Effective mass along ∇x from the ground state's density, in a square lattice with plane group p4mm

In the infinite continuum, H = −∇² + (∇²√ρ)/√ρ has ground state √ρ, where

ρ = 1 + 0.15 C₁ + 0.2 C₂
C₁ = cos x + cos y
C₂ = cos 2x cos y + cos x cos 2y

For small k along ∇x the lowest band is φ|k|². Bound φ = m/m*, which is also a mean-field condensate's superfluid fraction at this density.

Bounds are rounded outwards (lower ones down, upper ones up). Percentages come from the printed numbers.

For periodic u, the state √ρ exp(iκ(x + u)) has energy κ²J, where J = ⟨ρ|∇(x + u)|²⟩ is a mean over the cell. The best u is exact to order κ², so φ = min J. Term by term, 0.3 ≤ ρ ≤ 1.7, so φ ≥ 0.3. By Cauchy–Schwarz, any conserved current also gives a lower bound. A uniform one gives φ ≥ 1/⟨1/ρ⟩ ≥ 0.94, and straight streamlines (Leggett) the mean of each line's harmonic mean, φ ≥ 0.96. At fixed x, ρ averages to 1 + 0.15 cos x, so the best u(x) gives the harmonic mean of that, φ ≤ 0.989.

Any u has a residual r = ∇·ρ∇(x + u), and correcting it would lower J by exactly ⟨r (−∇·ρ∇)⁻¹ r⟩. Replacing ρ there by its extremes puts the minimum between J − R/0.3 and J − R/1.7, where R = ⟨r (−∇²)⁻¹ r⟩. These twelve waves are needed, with −∇²f = tf:

wave | t | mean square
f₁ = sin x | 1 | 1/2
f₂ = sin 2x cos y | 5 | 1/4
f₃ = sin x cos 2y | 5 | 1/4
f₄ = sin x cos y | 2 | 1/4
f₅ = sin 2x | 4 | 1/2
f₆ = sin 2x cos 2y | 8 | 1/4
f₇ = sin 3x cos y | 10 | 1/4
f₈ = sin x cos 3y | 10 | 1/4
f₉ = sin 4x | 16 | 1/2
f₁₀ = sin 3x cos 3y | 18 | 1/4
f₁₁ = sin 4x cos 2y | 20 | 1/4
f₁₂ = sin 2x cos 4y | 20 | 1/4

∇x·∇C₁ = −f₁ and ∇x·∇C₂ = −2 f₂ − f₃. So u = 0 has r = −0.15 f₁ − 0.4 f₂ − 0.2 f₃ and R = 0.15²×(1/2)/1 + 0.4²×(1/4)/5 + 0.2²×(1/4)/5 ≈ 0.02125, giving 0.929 ≤ φ ≤ 0.988, which gains nothing from below. Next vary u in f₁, f₂ and f₃.

−∇·(C₁∇f₁) = f₄ + f₅
−∇·(C₂∇f₁) = (1/2) f₄ + f₆ + (3/2) f₇
−∇·(C₁∇f₂) = (3/2) f₄ + 2 f₅ + 3 f₆ + (7/2) f₇
−∇·(C₂∇f₂) = (1/4) f₄ + (5/4) f₇ + (5/4) f₈ + 2 f₉ + (9/4) f₁₀ + (5/2) f₁₁
−∇·(C₁∇f₃) = (3/2) f₄ + 3 f₆ + (7/2) f₈
−∇·(C₂∇f₃) = −(1/4) f₄ + (1/2) f₅ + (5/4) f₇ − (5/4) f₈ + (9/4) f₁₀ + (5/2) f₁₂

With coefficients c₁, c₂ and c₃, J = 1 + 0.15 c₁ + 0.2 c₂ + 0.1 c₃ + 0.5 c₁² + 1.25 c₂² + 1.25 c₃². Near its minimum, u = −0.15 f₁ − 0.08 f₂ − 0.04 f₃ has J ≈ 0.97875 and
r = 0.0665 f₄ + 0.0505 f₅ + 0.084 f₆ + 0.117 f₇ + 0.031 f₈ + 0.032 f₉ + 0.054 f₁₀ + 0.04 f₁₁ + 0.02 f₁₂.
Then R ≈ 0.001556 (its largest parts being 36% from f₄, 22% from f₇ and 20% from f₅), so 0.9735 ≤ φ ≤ 0.9779. The best u has the symmetry of ∇x·∇ρ, and all such waves up to a cutoff give:

symmetrized waves in u | J ≤ | φ ≥ | φ ≤ | width/(1 − φ) | time
5 with t ≤ 5 | 0.9779 | 0.9753 | 0.9774 | 9.1% | 1 ms
11 with t ≤ 13 | 0.97711 | 0.97651 | 0.97701 | 2.2% | 0.9 ms
25 with t ≤ 32 | 0.976873 | 0.976846 | 0.976868 | 0.095% | 13 ms
56 with t ≤ 72 | 0.97686035 | 0.97685976 | 0.97686024 | 0.0021% | 1 ms

So 1.02368789 ≤ m*/m ≤ 1.02368840. Second order in ρ − 1 gives 1 − 0.02125, which is provably too high, by about 8.2% of 1 − φ.

Changing the modulation gives:

ρ | second order | certified φ
1 + 0.075 C₁ + 0.1 C₂ | 0.9947 | [0.9945, 0.9946]
1 + 0.2 C₂ | 0.9900 | [0.9898, 0.9899]
1 + 0.15 C₁ | 0.9888 | [0.9886, 0.9887]